# A lower bound for every wave function made of electron pairs in fixed orbitals: 8 electrons in 6 orbitals of glycolic acid

Glycolic acid (C₂H₄O₃, SMILES OCC(=O)O, with its heavy atoms numbered from the left). Its heavy atoms lie in the xy plane. Bond lengths in Å: C3–O4 1.20; C3–O5 1.33. We keep 8 electrons in 6 delocalized RHF/6-31G orbitals, named by their main parts, and freeze the other 32. Filled in the mean field: 1 = σ(C3–O5), 2 = pz(O5) + πz(C3–O4), 3 = p(O4), 4 = pz(O5) − πz(C3–O4). Empty: 5 = πz*(C3–O4), 6 = σ*(C3–O5). Only h_pp and the Coulomb and exchange integrals are kept, as no others matter below.

H = Σ h_pq E_pq + ½ Σ (pq|rs) (E_pq E_rs − δ_qr E_ps), where E_pq = a†_p↑ a_q↑ + a†_p↓ a_q↓. It is defined by these rounded integrals, in units of 10 millihartree, with h_pq = h_qp and (pq|rs) = (qp|rs) = (rs|pq). Any others are zero.
h11 = −446, h22 = −358, h33 = −352, h44 = −350, h55 = −314, h66 = −317
(11|11) = 82, (11|22) = 54, (11|33) = 32, (11|44) = 44, (11|55) = 47, (11|66) = 71, (22|22) = 48, (22|33) = 36, (22|44) = 44, (22|55) = 43, (22|66) = 51, (33|33) = 71, (33|44) = 48, (33|55) = 45, (33|66) = 36, (44|44) = 49, (44|55) = 44, (44|66) = 43, (55|55) = 55, (55|66) = 50, (66|66) = 68
(12|12) = 5, (13|13) = 3, (14|14) = 2, (15|15) = 2, (16|16) = 17, (23|23) = 1, (24|24) = 18, (25|25) = 9, (26|26) = 2, (34|34) = 2, (35|35) = 1, (36|36) = 3, (45|45) = 11, (46|46) = 1, (56|56) = 3

Proved bounds are rounded outwards, the gaps between them come from the printed numbers, and a number after “at most” is rounded up. Means, estimates and other approximate numbers below are rounded one at a time, so a list of them can miss its exact total in the last digit, and one that shows as zero may just be small.

Let E be the lowest energy of 8 electrons among states in which each of these orbitals is either empty or doubly occupied (seniority zero). They include perfect pairing, the antisymmetrized geminal power and pair coupled cluster in these orbitals, so a lower bound on E limits the expectation value of H in any of those wave functions.

## Pairs as hard-core bosons

Let b_p = a_p↓ a_p↑ and N_p = b_p†b_p, which is 0 or 1. The b of different orbitals commute, and b_p b_p† = 1 − N_p. On these states
H = Σ_p (2 h_pp + (pp|pp)) N_p + Σ_{p<q} (4 (pp|qq) − 2 K_pq) N_p N_q + Σ_{p<q} K_pq (b_p†b_q + b_q†b_p),
with K_pq = (pq|pq). Count departures from the mean-field state Φ by x_i = 1 − N_i for its filled orbitals and x_a = N_a for its empty ones. Then the first two sums are
D = −1792 + 310 x1 + 180 x2 + 181 x3 + 151 x4 + 97 x5 + 192 x6 + 206 x1x2 + 122 x1x3 + 172 x1x4 − 184 x1x5 − 250 x1x6 + 142 x2x3 + 140 x2x4 − 154 x2x5 − 200 x2x6 + 188 x3x4 − 178 x3x5 − 138 x3x6 − 154 x4x5 − 170 x4x6 + 194 x5x6

## A trial state

Moving a pair from i to a raises D by some Δ. If that were the only excitation, it would have the amplitude −t, with t = K/(Δ/2 + √(Δ²/4 + K²)), and would lower the energy by K t. These are the main ones.

| i → a | K | Δ | t | K t |
| --- | --- | --- | --- | --- |
| 1 → 5 | 2 | 223 | 0.009 | 0.02 |
| 1 → 6 | 17 | 252 | 0.067 | 1.14 |
| 2 → 5 | 9 | 123 | 0.073 | 0.66 |
| 2 → 6 | 2 | 172 | 0.012 | 0.02 |
| 3 → 5 | 1 | 100 | 0.010 | 0.01 |
| 3 → 6 | 3 | 235 | 0.013 | 0.04 |
| 4 → 5 | 11 | 94 | 0.115 | 1.27 |
| 4 → 6 | 1 | 173 | 0.006 | 0.01 |

Tuning the amplitudes numerically for the lowest energy gives
ψ = exp(−0.01 b5†b1 − 0.07 b6†b1 − 0.06 b5†b2 − 0.01 b6†b2 − 0.01 b5†b3 − 0.01 b6†b3 − 0.1 b5†b4) Φ.
Summing exactly over its 14 configurations gives ⟨x⟩ ≈ (0.005, 0.004, 0.000, 0.010, 0.014, 0.005). D has the mean −1789.33 and the hops −5.51, both rounded up, so E ≤ −1794.84.

## A nearly linear bound on D

The squares will need a positive multiple of each x, so first get rid of most of D's products. They are large, but they are nearly those of the square of the total charge. With y_i = −x_i and y_a = x_a, the sum Σ y is zero, so we may subtract (Σ λ_p y_p)(Σ y). That takes λ_p + λ_q from the coefficient of each y_p y_q, and λ_p from that of x_p, as x² = x. If every y_p y_q had the same coefficient, taking each λ to be half of it would remove them all. In general we tune the λ numerically for the best final bound, together with the bounds on the products that remain. That tuning allows the square of any combination of the b, or of the b†, and not only the simpler squares in the next section. Tuning the λ, with general squares and nothing rounded, reaches a lower bound of about −1794.89 (computed, not proved). With
λ = (105, 85, 23, 55, 79, 115),
D = −1792 + 205 x1 + 95 x2 + 158 x3 + 96 x4 + 18 x5 + 77 x6 + 16 x1x2 − 6 x1x3 + 12 x1x4 − 30 x1x6 + 34 x2x3 + 10 x2x5 + 110 x3x4 − 76 x3x5 − 20 x4x5
Keep each positive product k_ia x_i x_a whose filled and empty orbitals are joined by a hop, and drop the other positive products. Bound each negative one by its own x, using x_p (1 − x_q) ≥ 0:
−6 x1x3 ≥ −6 x3, −30 x1x6 ≥ −30 x1, −76 x3x5 ≥ −76 x3, −20 x4x5 ≥ −20 x4
That leaves
D ≥ −1792 + 175 x1 + 95 x2 + 76 x3 + 76 x4 + 18 x5 + 77 x6 + 10 x2x5

## Squares that vanish to first order

To first order in its amplitudes, a state like ψ is annihilated by B_i = b_i† + Σ_a t_ia b_a† and by B_a = b_a + Σ_i t_ia b_i. Subtract Σ z_p B_p†B_p from H. Subtract the square of b_i†b_a + t_ia too, with the weight k_ia, which uses up a kept product and costs k_ia t_ia². That removes the hop between i and a exactly if t_ia = K_ia/(z_i + z_a + k_ia). The squares of the B also contain z_p x_p + r_p (1 − x_p), where r_p = Σ_q z_q t_pq², which we round up, and the r are what lowers the bound. A hop c between two filled or two empty orbitals becomes a square when |c| (x_p + x_q) is added, so that is taken from the x too. The z should be as large as all this allows. Subtracting μ Σ y trades the filled orbitals' coefficients against the empty ones'. The numerically tuned value μ = −20 leaves room for
z = (145.8, 52, 50.3, 35.5, 36.4, 94.9)
B1 = b1† + (2/182.2) b5† + (17/240.7) b6†
B2 = b2† + (9/98.4) b5† + (2/146.9) b6†
B3 = b3† + (1/86.7) b5† + (3/145.2) b6†
B4 = b4† + (11/71.9) b5† + (1/130.4) b6†
B5 = b5 + (2/182.2) b1 + (9/98.4) b2 + (1/86.7) b3 + (11/71.9) b4
B6 = b6 + (17/240.7) b1 + (2/146.9) b2 + (3/145.2) b3 + (1/130.4) b4

The squares' cross terms also change the hops between two filled or two empty orbitals, to c = K_pq − Σ_s z_s t_ps t_qs. The table below adds up their unrounded sizes for each orbital, and rounds up. The c are about
4.87 for 1–2, 2.86 for 1–3, 1.89 for 1–4, 0.93 for 2–3, 17.48 for 2–4, 1.92 for 3–4, 2.77 for 5–6

| orbital | coefficient of x, with μ | z | r | sizes of its leftover hops | what is left |
| --- | --- | --- | --- | --- | --- |
| 1 | 155 | 145.8 | 0.478 | 9.62 | 0.058 |
| 2 | 75 | 52 | 0.323 | 23.29 | 0.033 |
| 3 | 56 | 50.3 | 0.046 | 5.72 | 0.026 |
| 4 | 56 | 35.5 | 0.858 | 21.29 | 0.068 |
| 5 | 38 | 36.4 | 1.291 | 2.77 | 0.121 |
| 6 | 97 | 94.9 | 0.761 | 2.77 | 0.091 |

No leftover is negative. The terms k t² add up to at most 0.084. Hence E ≥ −1792 − 0.478 − 0.323 − 0.046 − 0.858 − 1.291 − 0.761 − 0.084 = −1795.841.

The lower bound is at most 1.01 below the upper bound. Evaluating each nonnegative part in ψ shows where that slack lies.

| part | slack |
| --- | --- |
| the squares for the filled orbitals | 0.16 |
| the squares for the empty orbitals | 0.17 |
| the squares for the leftover hops | 0.64 |
| the squares of the b_i†b_a + t | 0.01 |
| the products that were dropped or bounded | 0.01 |
| the leftover terms in x, and rounding | 0.01 |
| rounding of the total and of the rows above | 0.01 |

## Putting the other hops to work

A hop K between two filled or two empty orbitals was paid for by the plain square of b_p + b_q or its adjoint, which doesn't vanish on ψ. Use the square of B_p + B_q instead. It pays for part of the main hops as well, and should win back up to about K Σ_s (t_ps + t_qs)².

| hop | K | estimated gain |
| --- | --- | --- |
| 1–2 | 5 | 0.09 |
| 1–3 | 3 | 0.03 |
| 1–4 | 2 | 0.07 |
| 2–3 | 1 | 0.01 |
| 2–4 | 18 | 1.08 |
| 3–4 | 2 | 0.06 |
| 5–6 | 3 | 0.13 |

Do this for 1–2, 1–4, 2–4, 3–4 and 5–6, and skip any hop whose estimate is under 5% of the largest. So subtract Σ Z_pq B_p†B_q, where the matrix Z has z on its diagonal and these K off it, and is positive definite. The amplitudes must now solve Σ_j Z_ij t_ja + Σ_b t_ib Z_ba + k_ia t_ia = K_ia, and r_p = Σ t_pq Z_qs t_sp. With μ = −29, take
z = (143.4, 64.7, 43.1, 47, 47.7, 106.4)
B1 = b1† + 0.0068 b5† + 0.0678 b6†
B2 = b2† + 0.0576 b5† + 0.0085 b6†
B3 = b3† + 0.008 b5† + 0.0199 b6†
B4 = b4† + 0.1048 b5† + 0.0023 b6†
B5 = b5 + 0.0068 b1 + 0.0576 b2 + 0.008 b3 + 0.1048 b4
B6 = b6 + 0.0678 b1 + 0.0085 b2 + 0.0199 b3 + 0.0023 b4

The squares' cross terms also change the hops between two filled or two empty orbitals, to c = K_pq − Z_pq − Σ t_ps Z_su t_uq. The table below adds up their unrounded sizes for each orbital, and rounds up. The c are about
−0.09 for 1–2, 2.85 for 1–3, −0.07 for 1–4, 0.96 for 2–3, −0.29 for 2–4, −0.05 for 3–4, −0.17 for 5–6

| orbital | coefficient of x, with μ | z | r | sizes of its leftover hops | what is left |
| --- | --- | --- | --- | --- | --- |
| 1 | 146 | 143.4 | 0.495 | 3.02 | 0.075 |
| 2 | 66 | 64.7 | 0.169 | 1.35 | 0.119 |
| 3 | 47 | 43.1 | 0.047 | 3.86 | 0.087 |
| 4 | 47 | 47 | 0.526 | 0.42 | 0.106 |
| 5 | 47 | 47.7 | 0.968 | 0.18 | 0.088 |
| 6 | 106 | 106.4 | 0.689 | 0.18 | 0.109 |

No leftover is negative. Rounding the amplitudes leaves hops between filled and empty orbitals whose sizes add up to at most 0.031. The terms k t² add up to at most 0.034. Hence E ≥ −1792 − 0.495 − 0.169 − 0.047 − 0.526 − 0.968 − 0.689 − 0.031 − 0.034 = −1794.959.

The lower bound is at most 0.12 below the upper bound. Evaluating each nonnegative part in ψ shows where that slack lies.

| part | slack |
| --- | --- |
| the squares for the filled orbitals | 0.01 |
| the squares for the empty orbitals | 0.02 |
| the squares for the leftover hops | 0.03 |
| the squares of the b_i†b_a + t | 0.00 |
| the products that were dropped or bounded | 0.01 |
| the leftover terms in x, and rounding | 0.04 |
| rounding of the total and of the rows above | 0.01 |

## Testing a natural-orbital functional

Piris's functional PNOF7 prescribes the means of x_p x_q and b_p†b_q directly, without a wave function. Pair the orbitals as 1–6 and 4–5, and let φ_p = √(⟨x_p⟩(1 − ⟨x_p⟩)). The two orbitals of a pair are excited together, with ⟨b_i†b_a⟩ = −φ_i. Orbitals of different pairs are excited independently, and yet have ⟨b_p†b_q⟩ = −φ_p φ_q. With ⟨x⟩ = 0.005 and 0.014 for the pairs, which is near its minimum, and 0 for any other orbital, its energy is about −1794.54. That is above the proved bound, so this test doesn't rule these means out.

## Result

So, rounding outwards, −1794.96 ≤ E ≤ −1794.84 is proved for this Hamiltonian. The window is 0.12 wide (about 1.2 millihartree), against the 2.84 by which the upper bound lies below the mean-field determinant. Diagonalizing in floating point gives E ≈ −1794.86, which isn't part of the proof.

# The same method for 8 electrons in 8 orbitals of oxaziridine with its C–N bond stretched to 1.80 Å

Oxaziridine (CH₃NO, SMILES C1NO1), with its C–N bond stretched from 1.41 to 1.80 Å. Bond lengths in Å: C–O 1.38; C–H4, C–H5 1.08. We keep 8 electrons in 8 delocalized RHF/def2-SVP orbitals, named by their main parts, and freeze the other 16. Filled in the mean field: 1 = σ(C–O) + σ(C–H5) + σ(C–H4), 2 = σ(C–O) − σ(C–H5) − σ(C–H4), 3 = σ(C–H5) − σ(C–H4), 4 = p(C) + p(N). Empty: 5 = σ*(C–N), 6 = σ*(C–O) + σ*(C–H5) + σ*(C–H4), 7 = σ*(C–O) − σ*(C–H5) − σ*(C–H4), 8 = σ*(C–H5) − σ*(C–H4). Only h_pp and the Coulomb and exchange integrals are kept, as no others matter below.

H = Σ h_pq E_pq + ½ Σ (pq|rs) (E_pq E_rs − δ_qr E_ps), where E_pq = a†_p↑ a_q↑ + a†_p↓ a_q↓. It is defined by these rounded integrals, in millihartree, with h_pq = h_qp and (pq|rs) = (qp|rs) = (rs|pq). Any others are zero.
h11 = −4161, h22 = −3775, h33 = −3599, h44 = −3060, h55 = −3102, h66 = −2810, h77 = −3039, h88 = −2843
(11|11) = 626, (11|22) = 498, (11|33) = 445, (11|44) = 392, (11|55) = 452, (11|66) = 476, (11|77) = 545, (11|88) = 472, (22|22) = 533, (22|33) = 501, (22|44) = 354, (22|55) = 426, (22|66) = 469, (22|77) = 522, (22|88) = 491, (33|33) = 552, (33|44) = 342, (33|55) = 411, (33|66) = 468, (33|77) = 476, (33|88) = 534, (44|44) = 501, (44|55) = 478, (44|66) = 344, (44|77) = 372, (44|88) = 351, (55|55) = 516, (55|66) = 409, (55|77) = 448, (55|88) = 426, (66|66) = 461, (66|77) = 481, (66|88) = 484, (77|77) = 563, (77|88) = 497, (88|88) = 558
(12|12) = 127, (13|13) = 65, (14|14) = 44, (15|15) = 39, (16|16) = 75, (17|17) = 72, (18|18) = 34, (23|23) = 104, (24|24) = 16, (25|25) = 31, (26|26) = 60, (27|27) = 102, (28|28) = 35, (34|34) = 10, (35|35) = 15, (36|36) = 56, (37|37) = 38, (38|38) = 115, (45|45) = 154, (46|46) = 21, (47|47) = 10, (48|48) = 8, (56|56) = 44, (57|57) = 20, (58|58) = 13, (67|67) = 100, (68|68) = 114, (78|78) = 35

Let E be the lowest energy of 8 electrons among states in which each of these orbitals is either empty or doubly occupied (seniority zero).

## Pairs as hard-core bosons

On these states
H = Σ_p (2 h_pp + (pp|pp)) N_p + Σ_{p<q} (4 (pp|qq) − 2 K_pq) N_p N_q + Σ_{p<q} K_pq (b_p†b_q + b_q†b_p),
with K_pq = (pq|pq). Count departures from the mean-field state Φ by x_i = 1 − N_i for its filled orbitals and x_a = N_a for its empty ones. Then the first two sums are
D = −17582 + 2828 x1 + 2099 x2 + 1852 x3 + 1407 x4 + 902 x5 + 1445 x6 + 1701 x7 + 1880 x8 + 1738 x1x2 + 1650 x1x3 + 1480 x1x4 − 1730 x1x5 − 1754 x1x6 − 2036 x1x7 − 1820 x1x8 + 1796 x2x3 + 1384 x2x4 − 1642 x2x5 − 1756 x2x6 − 1884 x2x7 − 1894 x2x8 + 1348 x3x4 − 1614 x3x5 − 1760 x3x6 − 1828 x3x7 − 1906 x3x8 − 1604 x4x5 − 1334 x4x6 − 1468 x4x7 − 1388 x4x8 + 1548 x5x6 + 1752 x5x7 + 1678 x5x8 + 1724 x6x7 + 1708 x6x8 + 1918 x7x8

## A trial state

Of the 16 excitations with a nonzero K, we keep only the ten with the largest t.

| i → a | K | Δ | t | K t |
| --- | --- | --- | --- | --- |
| 1 → 5 | 39 | 2000 | 0.0195 | 0.8 |
| 1 → 6 | 75 | 2519 | 0.0297 | 2.2 |
| 1 → 7 | 72 | 2493 | 0.029 | 2.1 |
| 2 → 5 | 31 | 1359 | 0.023 | 0.7 |
| 2 → 6 | 60 | 1788 | 0.034 | 2.0 |
| 2 → 7 | 102 | 1916 | 0.053 | 5.4 |
| 3 → 6 | 56 | 1537 | 0.036 | 2.0 |
| 3 → 7 | 38 | 1725 | 0.022 | 0.8 |
| 3 → 8 | 115 | 1826 | 0.063 | 7.2 |
| 4 → 5 | 154 | 705 | 0.209 | 32.2 |

Tuning the amplitudes numerically for the lowest energy gives
ψ = exp(−0.01 b5†b1 − 0.03 b6†b1 − 0.02 b7†b1 − 0.02 b5†b2 − 0.03 b6†b2 − 0.05 b7†b2 − 0.03 b6†b3 − 0.02 b7†b3 − 0.06 b8†b3 − 0.21 b5†b4) Φ.
Summing exactly over its 45 configurations gives ⟨x⟩ ≈ (0.001, 0.004, 0.005, 0.042, 0.043, 0.003, 0.003, 0.004). D has the mean −17533.28 and the hops −101.04, both rounded up, so E ≤ −17634.3.

## A nearly linear bound on D

With y_i = −x_i and y_a = x_a, the sum Σ y is zero, so we may subtract (Σ λ_p y_p)(Σ y). Tuning the λ, with general squares and nothing rounded, reaches a lower bound of about −17636.8 (computed, not proved). With
λ = (956, 900, 864, 484, 750, 798, 984, 928),
D = −17582 + 1872 x1 + 1199 x2 + 988 x3 + 923 x4 + 152 x5 + 647 x6 + 717 x7 + 952 x8 − 118 x1x2 − 170 x1x3 + 40 x1x4 − 24 x1x5 − 96 x1x7 + 64 x1x8 + 32 x2x3 + 8 x2x5 − 58 x2x6 − 66 x2x8 − 98 x3x6 + 20 x3x7 − 114 x3x8 − 370 x4x5 − 52 x4x6 + 24 x4x8 + 18 x5x7 − 58 x6x7 − 18 x6x8 + 6 x7x8
Keep each positive product k_ia x_i x_a whose filled and empty orbitals are joined by a hop, and drop the other positive products. Bound each negative one by its own x, using x_p (1 − x_q) ≥ 0:
−118 x1x2 ≥ −118 x1, −170 x1x3 ≥ −170 x1, −24 x1x5 ≥ −24 x1, −96 x1x7 ≥ −96 x1, −58 x2x6 ≥ −58 x6, −66 x2x8 ≥ −51 x2 − 15 x8, −98 x3x6 ≥ −98 x6, −114 x3x8 ≥ −114 x8, −370 x4x5 ≥ −370 x4, −52 x4x6 ≥ −52 x6, −58 x6x7 ≥ −58 x6, −18 x6x8 ≥ −18 x6
That leaves
D ≥ −17582 + 1464 x1 + 1148 x2 + 988 x3 + 553 x4 + 152 x5 + 363 x6 + 717 x7 + 823 x8 + 64 x1x8 + 8 x2x5 + 20 x3x7 + 24 x4x8

## Squares that vanish to first order

Subtract Σ z_p B_p†B_p from H. Subtract the square of b_i†b_a + t_ia too, with the weight k_ia, which uses up a kept product and costs k_ia t_ia². That removes the hop between i and a exactly if t_ia = K_ia/(z_i + z_a + k_ia). The numerically tuned value μ = −202 leaves room for
z = (1038, 715, 623, 309, 309, 331, 781, 877)
B1 = b1† + (39/1347) b5† + (75/1369) b6† + (72/1819) b7† + (34/1979) b8†
B2 = b2† + (31/1032) b5† + (60/1046) b6† + (102/1496) b7† + (35/1592) b8†
B3 = b3† + (15/932) b5† + (56/954) b6† + (38/1424) b7† + (115/1500) b8†
B4 = b4† + (154/618) b5† + (21/640) b6† + (10/1090) b7† + (8/1210) b8†
B5 = b5 + (39/1347) b1 + (31/1032) b2 + (15/932) b3 + (154/618) b4
B6 = b6 + (75/1369) b1 + (60/1046) b2 + (56/954) b3 + (21/640) b4
B7 = b7 + (72/1819) b1 + (102/1496) b2 + (38/1424) b3 + (10/1090) b4
B8 = b8 + (34/1979) b1 + (35/1592) b2 + (115/1500) b3 + (8/1210) b4

The squares' cross terms also change the hops between two filled or two empty orbitals, to c = K_pq − Σ_s z_s t_ps t_qs. The table below adds up their unrounded sizes for each orbital, and rounds up. The c are about
123.3 for 1–2, 61.8 for 1–3, 40.8 for 1–4, 99.8 for 2–3, 12.4 for 2–4, 7.5 for 3–4, 38.0 for 5–6, 16.4 for 5–7, 10.7 for 5–8, 93.9 for 6–7, 109.3 for 6–8, 31.9 for 7–8

| orbital | coefficient of x, with μ | z | r | sizes of its leftover hops | what is left |
| --- | --- | --- | --- | --- | --- |
| 1 | 1262 | 1038 | 2.74 | 225.9 | 0.84 |
| 2 | 946 | 715 | 5.43 | 235.6 | 0.83 |
| 3 | 786 | 623 | 6.94 | 169.2 | 0.74 |
| 4 | 351 | 309 | 19.65 | 60.8 | 0.85 |
| 5 | 354 | 309 | 20.87 | 65.2 | 0.67 |
| 6 | 565 | 331 | 7.95 | 241.2 | 0.75 |
| 7 | 919 | 781 | 5.42 | 142.2 | 1.22 |
| 8 | 1025 | 877 | 4.33 | 152 | 0.33 |

No leftover is negative. The terms k t² add up to at most 0.05. Hence E ≥ −17582 − 2.74 − 5.43 − 6.94 − 19.65 − 20.87 − 7.95 − 5.42 − 4.33 − 0.05 = −17655.38.

The lower bound is at most 21.1 below the upper bound.

| part | slack |
| --- | --- |
| the squares for the filled orbitals | 4.6 |
| the squares for the empty orbitals | 3.4 |
| the squares for the leftover hops | 11.4 |
| the squares of the b_i†b_a + t | 0.0 |
| the products that were dropped or bounded | 1.4 |
| the leftover terms in x, and rounding | 0.1 |
| rounding of the total and of the rows above | 0.2 |

## Putting the other hops to work

A hop K between two filled or two empty orbitals was paid for by the plain square of b_p + b_q or its adjoint, which doesn't vanish on ψ. Use the square of B_p + B_q instead.

| hop | K | estimated gain |
| --- | --- | --- |
| 1–2 | 127 | 3.7 |
| 1–3 | 65 | 1.8 |
| 1–4 | 44 | 3.9 |
| 2–3 | 104 | 3.6 |
| 2–4 | 16 | 1.5 |
| 3–4 | 10 | 0.9 |
| 5–6 | 44 | 4.4 |
| 5–7 | 20 | 1.7 |
| 5–8 | 13 | 1.0 |
| 6–7 | 100 | 3.4 |
| 6–8 | 114 | 3.6 |
| 7–8 | 35 | 0.8 |

Do this for 1–2, 1–3, 1–4, 2–3, 2–4, 3–4, 5–6, 5–7, 5–8, 6–7, 6–8 and 7–8. So subtract Σ Z_pq B_p†B_q, where the matrix Z has z on its diagonal and these K off it, and is positive definite. The amplitudes must now solve Σ_j Z_ij t_ja + Σ_b t_ib Z_ba + k_ia t_ia = K_ia, and r_p = Σ t_pq Z_qs t_sp. With μ = −200, take
z = (1258, 943, 786, 363, 362, 557, 912, 1019)
B1 = b1† + 0.0154 b5† + 0.0353 b6† + 0.0278 b7† + 0.01 b8†
B2 = b2† + 0.0171 b5† + 0.03 b6† + 0.0502 b7† + 0.0112 b8†
B3 = b3† + 0.0067 b5† + 0.0311 b6† + 0.0149 b7† + 0.0604 b8†
B4 = b4† + 0.2103 b5† + 0.0097 b6† + 0.002 b7† + 0.002 b8†
B5 = b5 + 0.0154 b1 + 0.0171 b2 + 0.0067 b3 + 0.2103 b4
B6 = b6 + 0.0353 b1 + 0.03 b2 + 0.0311 b3 + 0.0097 b4
B7 = b7 + 0.0278 b1 + 0.0502 b2 + 0.0149 b3 + 0.002 b4
B8 = b8 + 0.01 b1 + 0.0112 b2 + 0.0604 b3 + 0.002 b4

The squares' cross terms also change the hops between two filled or two empty orbitals, to c = K_pq − Z_pq − Σ t_ps Z_su t_uq. The table below adds up their unrounded sizes for each orbital, and rounds up. The c are about
−2.5 for 1–2, −2.2 for 1–3, −2.0 for 1–4, −2.6 for 2–3, −2.2 for 2–4, −1.4 for 3–4, −2.8 for 5–6, −2.3 for 5–7, −1.3 for 5–8, −3.7 for 6–7, −2.7 for 6–8, −2.2 for 7–8

| orbital | coefficient of x, with μ | z | r | sizes of its leftover hops | what is left |
| --- | --- | --- | --- | --- | --- |
| 1 | 1264 | 1258 | 1.96 | 6.7 | 1.26 |
| 2 | 948 | 943 | 3.54 | 7.3 | 1.24 |
| 3 | 788 | 786 | 5.1 | 6.2 | 0.9 |
| 4 | 353 | 363 | 16.29 | 5.6 | 0.69 |
| 5 | 352 | 362 | 17.2 | 6.5 | 0.7 |
| 6 | 563 | 557 | 3.87 | 9.3 | 0.57 |
| 7 | 917 | 912 | 4.1 | 8.2 | 0.9 |
| 8 | 1023 | 1019 | 3.37 | 6.3 | 1.07 |

No leftover is negative. Rounding the amplitudes leaves hops between filled and empty orbitals whose sizes add up to at most 0.69. The terms k t² add up to at most 0.02. Hence E ≥ −17582 − 1.96 − 3.54 − 5.1 − 16.29 − 17.2 − 3.87 − 4.1 − 3.37 − 0.69 − 0.02 = −17638.14.

The lower bound is at most 3.9 below the upper bound.

| part | slack |
| --- | --- |
| the squares for the filled orbitals | 0.6 |
| the squares for the empty orbitals | 0.5 |
| the squares for the leftover hops | 0.6 |
| the squares of the b_i†b_a + t | 0.0 |
| the products that were dropped or bounded | 1.4 |
| the leftover terms in x, and rounding | 0.8 |

## Testing a natural-orbital functional

Piris's functional PNOF7 prescribes the means of x_p x_q and b_p†b_q directly, without a wave function. Pair the orbitals as 2–7, 3–8 and 4–5, and let φ_p = √(⟨x_p⟩(1 − ⟨x_p⟩)). With ⟨x⟩ = 0.005, 0.006 and 0.046 for the pairs, which is near its minimum, and 0 for any other orbital, its energy is about −17631.8. That is above the proved bound, so this test doesn't rule these means out. We paired only orbitals whose t in the first table is over 0.05, and more pairs could lower that energy.

## Result

So, rounding outwards, −17638.2 ≤ E ≤ −17634.3 is proved for this Hamiltonian. The window is 3.9 millihartree wide, against the 52.3 by which the upper bound lies below the mean-field determinant. Diagonalizing in floating point gives E ≈ −17635.1, which isn't part of the proof.